Free energy of the six-state Potts ferromagnet on the martini lattice

The infinite martini lattice has sites A, B, C and D in each cell (x,y). The bonds are A–B, A–C, A–D(0,−1), B–C, B–D(−1,0), C–D and their translates, where a bare letter means cell 0. Each site has one of the colours a, b, c, d, e, f, and δᵢⱼ is 1 for equal colours and 0 otherwise. The Boltzmann weight has a factor 6^δᵢⱼ for each bond. Z sums these weights on a box of N sites with free boundaries. Bound p = lim (ln Z)/N, which is −βf per site.

Bounds are rounded outwards (lower ones down, upper ones up). Gaps and percentages come from the printed numbers.

Give the states a, b, c, d, e, f independent probabilities (1/169, 1/169, 1/169, 1/169, 1/169, 164/169) on every site. By Gibbs–Bogoliubov, p is at least any state's entropy plus its mean log weight, here 0.18092 + 1.41282 ln 6, so p ≥ 2.7123.

Order the sites by y, then x, then letter, and write the weight as a product of one factor W per site, which depends on that site and on a few earlier ones, its shield. Summing over the last site turns its W into a number R(shield), and so on backwards, so each site multiplies Z by between min R and max R. Moving a positive factor from some sites in one W to their translates in another leaves p unchanged, and can make R more even. Each site is numbered 0, and its shield 1, 2, … is the first k of its list, but always includes those before the semicolon, with which it interacts.
A: D(0,−1); D(−1,0), D(1,−1), D(2,−1), D(3,−1), D(−2,0), D(4,−1)
B: A, D(−1,0); D(1,−1), D(2,−1), D(3,−1), D(−2,0), D(4,−1)
C: B, A; D(1,−1), D(−1,0), D(2,−1), D(3,−1), D(−2,0)
D: C; D(1,−1), D(−1,0), D(2,−1), D(3,−1), D(−2,0), D(4,−1)
Shield states are listed up to permuting the colours.

With nothing moved, only the sites that interact with site 0 matter.
A: W = 6^δ₀₁, and R = 6 + 5 = 11 always.
B: W = 6^(δ₀₁ + δ₀₂), so R(aa) = 36 + 5 = 41, R(ab) = 2×6 + 4 = 16.
C: W = 6^(δ₀₁ + δ₀₂), so R(aa) = 36 + 5 = 41, R(ab) = 2×6 + 4 = 16.
D: W = 6^δ₀₁, and R = 6 + 5 = 11 always.
Hence 11 × 16 × 16 × 11 ≤ e^(4p) ≤ 11 × 41 × 41 × 11, and 2.585 ≤ p ≤ 3.056.

At k = 1, move factors from 1,2 of C to 0,1 of B.
A: W = 6^δ₀₁, and R = 6 + 5 = 11 always.
B: W = 6^(δ₀₁ + δ₀₂) · (5/2)^δ₀₁, so R(aa) = 90 + 5 = 95, R(ab) = 15 + 6 + 4 = 25.
C: W = 6^(δ₀₁ + δ₀₂) · (2/5)^δ₁₂, so R(aa) = 72/5 + 5×2/5 = 82/5, R(ab) = 2×6 + 4 = 16.
D: W = 6^δ₀₁, and R = 6 + 5 = 11 always.
Hence 11 × 25 × 16 × 11 ≤ e^(4p) ≤ 11 × 95 × 82/5 × 11, and 2.696 ≤ p ≤ 3.037.

At k = 2, move factors from 1,2 of A to 2,0 of D; 1,2 of B to 0,2 of A and 1,2 of C to 0,1 of B.
A: W = 6^δ₀₁ · (31/63)^δ₁₂ · (23/6)^δ₀₂, so R(aa) = 713/63 + 5×31/63 = 124/9, R(ab) = 6 + 23/6 + 4 = 83/6.
B: W = 6^(δ₀₁ + δ₀₂) · (6/23)^δ₁₂ · (18/7)^δ₀₁, so R(aa) = 3888/161 + 5×6/23 = 4098/161, R(ab) = 108/7 + 6 + 4 = 178/7.
C: W = 6^(δ₀₁ + δ₀₂) · (7/18)^δ₁₂, so R(aa) = 14 + 5×7/18 = 287/18, R(ab) = 2×6 + 4 = 16.
D: W = 6^δ₀₁ · (63/31)^δ₀₂, so R(aa) = 378/31 + 5 = 533/31, R(ab) = 6 + 63/31 + 4 = 373/31.
Hence 124/9 × 178/7 × 287/18 × 373/31 ≤ e^(4p) ≤ 83/6 × 4098/161 × 16 × 533/31, and 2.778 ≤ p ≤ 2.871.

At k = 3, move factors from 1,2 of A to 2,0 of D; 1,3 of A to 3,0 of D; 1,2 of B to 0,2 of A; 1,3 of B to 0,3 of A; 2,3 of C to 0,3 of A; 1,2 of C to 0,1 of B; 1,3 of C to 0,3 of B and 1,2 of D to 0,3 of C.
A: W = 6^δ₀₁ · (33/67)^δ₁₂ · (10/11)^δ₁₃ · (27/7)^δ₀₂ · (34/31)^δ₀₃ · (15/13)^δ₀₃, so R(aaa) = 13.114 + 5×0.448 ≈ 15.35, R(aab) = 11.399 + 0.623 + 4×0.493 ≈ 13.99, R(aba) = 6.90 + 3.51 + 4×0.91 = 14.05, R(abb) = 6.00 + 4.88 + 4 = 14.88, R(abc) = 6.000 + 3.857 + 1.266 + 3 ≈ 14.12.
B: W = 6^(δ₀₁ + δ₀₂) · (7/27)^δ₁₂ · (31/34)^δ₁₃ · (18/7)^δ₀₁ · (15/13)^δ₀₃, so R(aaa) = 25.249 + 5×0.236 ≈ 26.43, R(aab) = 24.00 + 0.30 + 4×0.26 = 25.34, R(aba) = 16.231 + 5.471 + 4×0.912 = 25.35, R(abb) = 15.43 + 6.92 + 4 = 26.35, R(abc) = 15.43 + 6.00 + 1.15 + 3 = 25.58.
C: W = 6^(δ₀₁ + δ₀₂) · (13/15)^(δ₁₃ + δ₂₃) · (7/18)^δ₁₂ · (27/19)^δ₀₃, so R(aaa) = 14.943 + 5×0.292 ≈ 16.40, R(aab) = 14.00 + 0.55 + 4×0.39 = 16.11, R(aba) = R(abb) = 7.389 + 5.200 + 4×0.867 ≈ 16.06, R(abc) = 2×6.00 + 1.42 + 3 = 16.42.
D: W = 6^δ₀₁ · (67/33)^δ₀₂ · (11/10)^δ₀₃ · (19/27)^δ₁₂, so R(aaa) = 9.430 + 5×0.704 = 12.95, R(aab) = 8.572 + 0.774 + 4×0.704 ≈ 12.16, R(aba) = 6.60 + 2.03 + 4 = 12.63, R(abb) = 6.00 + 2.23 + 4 = 12.23, R(abc) = 6.00 + 2.03 + 1.10 + 3 = 12.13.
Hence, rounding outwards, 13.99 × 25.33 × 16.05 × 12.13 ≤ e^(4p) ≤ 15.36 × 26.44 × 16.43 × 12.95, and 2.785 ≤ p ≤ 2.842.

Next, arbitrary moved factors are optimized for each side separately, the lower one by a local search. The upper bound is then the Markov entropy decomposition, which replaces the entropy per site by that of a site given its shield. Gaps are relative to Δ = p − 2.2397, the gain over uniformly random states, which is 0.562 at the midpoint of the best bounds.
k | shield states | p ≥ | p ≤ | gap/Δ | time
1 | 6 | 2.739 | 3.037 | 53% | 0.2 s
2 | 8 | 2.780 | 2.869 | 16% | 0.2 s
3 | 20 | 2.790 | 2.830 | 7.1% | 0.4 s
4 | 60 | 2.797 | 2.817 | 3.6% | 0.6 s
5 | 208 | 2.7996 | 2.8074 | 1.4% | 2 s
6 | 812 | 2.8003 | 2.8050 | 0.84% | 23 s
7 | 3,504 | 2.8012 | 2.8029 | 0.30% | 18 s

The Bethe approximation, 2.7300, lies 13% of Δ below the best lower bound. At k = 5, the upper bound is 3.056 with nothing moved, no better with one-site factors, 2.8134 with pairs, 2.8077 with triples and 2.8074 with four-site factors, as with all factors.

The local distribution that attains the k = 7 upper bound has, uncertified, ⟨δᵢⱼ⟩ = 0.678, against 0.942 in the product state. With the weight 6^(δᵢⱼ) changed to w^(δᵢⱼ), w = 60/11 gives p ≤ 2.7093 and w = 33/5 gives p ≤ 2.9039. As p is convex in ln w, with slope (3/2)⟨δᵢⱼ⟩, chords to p ≥ 2.8012 prove 0.642 ≤ ⟨δᵢⱼ⟩ ≤ 0.719, averaged over bonds. For the entropy s = p − (3/2)⟨δᵢⱼ⟩ ln(6) that means 0.86 ≤ s ≤ 1.08, out of ln 6 = 1.792.